Consistent marginals for a spin-½ Heisenberg strip with four sites, three squares and one pendant spin per cell

Each cell n ∈ ℤ has spins aₙ, bₙ, cₙ and dₙ of length ½ (ħ = 1), and

H = Σₙ [−aₙ·bₙ + aₙ·cₙ − aₙ·aₙ₊₁ + cₙ·dₙ + cₙ·cₙ₊₁ + dₙ·aₙ₊₁].

Bound the ground-state energy per cell, e, by requiring a cluster's density matrix to look translation invariant.

Gaps and percentages come from the printed, rounded numbers, unless stated otherwise.

On the consecutive sites c₁, d₁, a₂, b₂, c₂, d₂, a₃ (written c₁…a₃), sharing each term equally among its copies gives

K = −a₂·b₂ + a₂·c₂ − a₂·a₃ + (1/2) (c₁·d₁ + c₂·d₂ + d₁·a₂ + d₂·a₃) + c₁·c₂,

whose translates add up to H. The sectors of K begin at −2.066 for total spin ½ (14 multiplets), −1.780 for 3/2 (14), −1.229 for 5/2 (6) and 0.5 for 7/2 (1). So e ≥ −2.066 (bounds are verified and rounded outwards). Averaged over translations, the true state has the same reduced density matrix (marginal) on c₁d₁a₂ and c₂d₂a₃, and minimizing ⟨K⟩ under that condition raises the bound to −1.935. To see what matters, each row below requires one more operator to have the same mean on all its copies in the cluster. Each was picked for its gain and simplicity, from up to 13 tried at that step.

operator | copies' means in the previous optimal density matrix | e ≥ | part of the full gain so far | lost if only this row is dropped (from unrounded values)
cₙ·dₙ | −0.43, 0.03 | −1.963 | 79% | under 0.1%
dₙ·aₙ₊₁ | −0.56, −0.65 | −1.945 | 92% | 19%
cₙ·aₙ₊₁ | 0.126, 0.076 | −1.935 | 100% | 8%

The multipliers of these conditions add terms that cancel between translates. Rounded, they give the certificate

K′ = −a₂·b₂ + a₂·c₂ − a₂·a₃ + 0.5 c₁·d₁ + 0.5 c₂·d₂ + c₁·c₂ + 0.9 d₁·a₂ + 0.1 d₂·a₃ + 0.4 c₁·a₂ − 0.4 c₂·a₃.

The sectors of K′ begin at −1.937 for total spin ½, −1.912 for 3/2, −1.152 for 5/2 and 0.5 for 7/2. So e ≥ −1.937. The last row's −1.935 uses the multipliers before rounding, in a separate certificate.

Matrix-product states of bond dimension χ give e ≤ −1.489 (χ = 2), −1.633 (χ = 4), −1.654 (χ = 8), −1.658 (χ = 16) and −1.659 (χ = 32). The best product state found has −1.192, so the correlation energy is about 0.467. The table's three lower bounds impose no condition, equal means for the terms of H, and equal marginals. The gap from the third to −1.659 is given relative to the correlation energy.

best cluster tried of each length | states | no condition | terms of H | marginals | gap | time
c₁…a₃ | 128 | −2.066 | −1.945 | −1.935 | 59% | 0.03 s
d₁…c₃ | 256 | −2.081 | −1.948 | −1.929 | 58% | 0.04 s
c₁…c₃ | 512 | −1.844 | −1.76501 | −1.745 | 18% | 0.07 s
c₁…d₃ | 1024 | −1.880 | −1.76501 | −1.731 | 15% | 0.2 s
c₁…a₄ | 2048 | −1.810 | −1.750 | −1.711 | 11% | 0.9 s
c₁…b₄ | 4096 | −1.793 | −1.746 | −1.704 | 9.6% | 5 s

Hence −1.704 ≤ e ≤ −1.659. The lower bound comes from the marginals on c₁…b₄, by a separate certificate that is not printed. On c₁…b₄, operators outside H close 48% of the gap left at −1.746.

uncertified mean | optimum on 7 spins | on 12 | trial state
aₙ·bₙ | 0.193 | 0.199 | 0.200
aₙ·cₙ | −0.188 | −0.249 | −0.260
aₙ·aₙ₊₁ | 0.137 | 0.072 | 0.054
cₙ·dₙ | −0.191 | −0.258 | −0.290
cₙ·cₙ₊₁ | −0.630 | −0.377 | −0.328
dₙ·aₙ₊₁ | −0.596 | −0.548 | −0.527
cₙ·aₙ₊₁ | 0.103 | 0.125 | 0.137

The optimum has entropy 1.06 bits on c₁…a₃ but 1.67 on c₁d₁a₂, a drop that no translation-invariant state can have. On c₁…b₄ the drop is 0.085 bits.

With coefficient g on O = aₙ·cₙ + cₙ·dₙ + cₙ·cₙ₊₁ + dₙ·aₙ₊₁, equal marginals within c₁…a₄ and freshly optimized trial states with χ ≤ 16 give:

g | e ≥ | e ≤ | product state | gap | ⟨O⟩ at the optimum | in the trial state
0.25 | −0.754 | −0.737 | −0.657 | 21% | −1.083 | −1.019
0.5 | −1.042 | −1.010 | −0.825 | 17% | −1.222 | −1.168
1 | −1.711 | −1.658 | −1.192 | 11% | −1.434 | −1.407
1.5 | −2.456 | −2.397 | −1.596 | 7.4% | −1.534 | −1.508
2 | −3.238 | −3.157 | −2.034 | 7.2% | −1.580 | −1.529